An electron in a layer with image forces and an electric field: Temple and Lehmann bounds

In effective atomic units, H = −½ d²/dz² + 0.25/z − 10z acts in the 1D continuum region 0 < z < 1, with ψ = 0 on both walls. The 1/z term is the repulsion from an image charge. The electric force is 10, towards the right wall. Enclose E, the lowest level.

Bounds, including intermediate ones, are rounded outwards (lower ones down, upper ones up). Gaps and percentages come from the printed numbers.

If E < ρ ≤ E₂, the second level, then (H − E)(H − ρ) ≥ 0. That gives Temple's E ≥ ⟨H⟩ − variance/(ρ − ⟨H⟩) whenever ⟨H⟩ < ρ. Since 0.25/z − 10z ≥ −9.75, and the second level without it is at least 19.73, E₂ ≥ 9.980. Rounding down, take ρ = 9.

Put z = x and write ψ = f(x). On 0 < x < 1,
  Hf = [−2x f″ + (1 − 40x²)f]/(4x).
The measure is dx, and f needs f(0) = 0 and f(1) = 0. The first three basis functions are
  f₁ = x − x²,  Hf₁ = 5/4 − (1/4)x − 10x² + 10x³
  f₂ = x² − x³,  Hf₂ = −1 + (13/4)x − (1/4)x² − 10x³ + 10x⁴
  f₃ = x³ − x⁴,  Hf₃ = −3x + (25/4)x² − (1/4)x³ − 10x⁴ + 10x⁵
i, j | ⟨fᵢ, fⱼ⟩ | ⟨fᵢ, Hfⱼ⟩ | ⟨Hfᵢ, Hfⱼ⟩
1, 1 | 1/30 | 1/48 | 131/336
1, 2 | 1/60 | −1/280 | −145/1344
2, 2 | 1/105 | 19/1680 | 3961/10080
1, 3 | 1/105 | −3/560 | 391/10080
2, 3 | 1/168 | 4/315 | 9449/20160
3, 3 | 1/252 | 167/10080 | 38447/55440

Alone, f₁ has ⟨H⟩ = 5/8 ≈ 0.625 and variance 11.31. Subtracting 11.31/8.375 ≈ 1.350 gives E ≥ −0.73.
The 2×2 secular equation 112ε² − 1960ε + 629 = 0 has roots 0.32703 and 17.173 (rounded up), so E ≤ 0.32703. Lehmann's vector, which maximizes the Temple bound, is near
  f = f₁ + f₂ = x − x³,
  Hf = 1/4 + 3x − (41/4)x² + 10x⁴,
with ⟨H⟩ = 21/64 ≈ 0.328 and variance 7.335. Subtracting 7.335/8.672 ≈ 0.846 gives E ≥ −0.518.
The 3×3 secular equation 192ε³ − 12408ε² + 157232ε − 42179 = 0 has roots 0.27417, 16.879 and 47.472 (rounded up), so E ≤ 0.27417. Lehmann's vector is near
  f = 2f₁ + 4f₂ − 3f₃ = 2x + 2x² − 7x³ + 3x⁴,
  Hf = −3/2 + (43/2)x − (159/4)x² − (77/4)x³ + 70x⁴ − 30x⁵,
with ⟨H⟩ = 389/1112 ≈ 0.3498 and variance 1.835. Subtracting 1.835/8.650 ≈ 0.2121 gives E ≥ 0.137.

More polynomials close the gap, which is given relative to Δ = E₂ − E ≈ 15.3:
functions | Ritz upper | Temple with Ritz's vector | Lehmann lower | gap/Δ | seconds
1 | 0.7 | −0.8 | −0.8 | 0.098 | 0.002
2 | 0.33 | −0.55 | −0.45 | 0.051 | 0.002
3 | 0.28 | −0.06 | 0.13 | 0.0098 | 0.003
4 | 0.2562 | 0.2523 | 0.2543 | 1.2e-4 | 0.004
6 | 0.256023 | 0.255836 | 0.255942 | 5.3e-6 | 0.008
8 | 0.25602048 | 0.25602007 | 0.25602033 | 9.8e-9 | 0.01

The lower bound that each floor gives, with three functions (the last is min Hψ/ψ for a polynomial with one node):
floor | ρ | Lehmann
potential's minimum | 9.98 | 0.162
local energy | 15.5 | 0.251
At ρ = 9, raising the lower bound from 0.13 to 0.25602033 closes 84% of the 3-function gap.

The lowest level of H + gz is concave in g, with slope ⟨z⟩. Local-energy bounds put it above 0.310897 at g = 0.1, above 0.201103 at g = −0.1 and below 0.256021 at g = 0. The two chords give 0.54876 ≤ ⟨z⟩ ≤ 0.54918.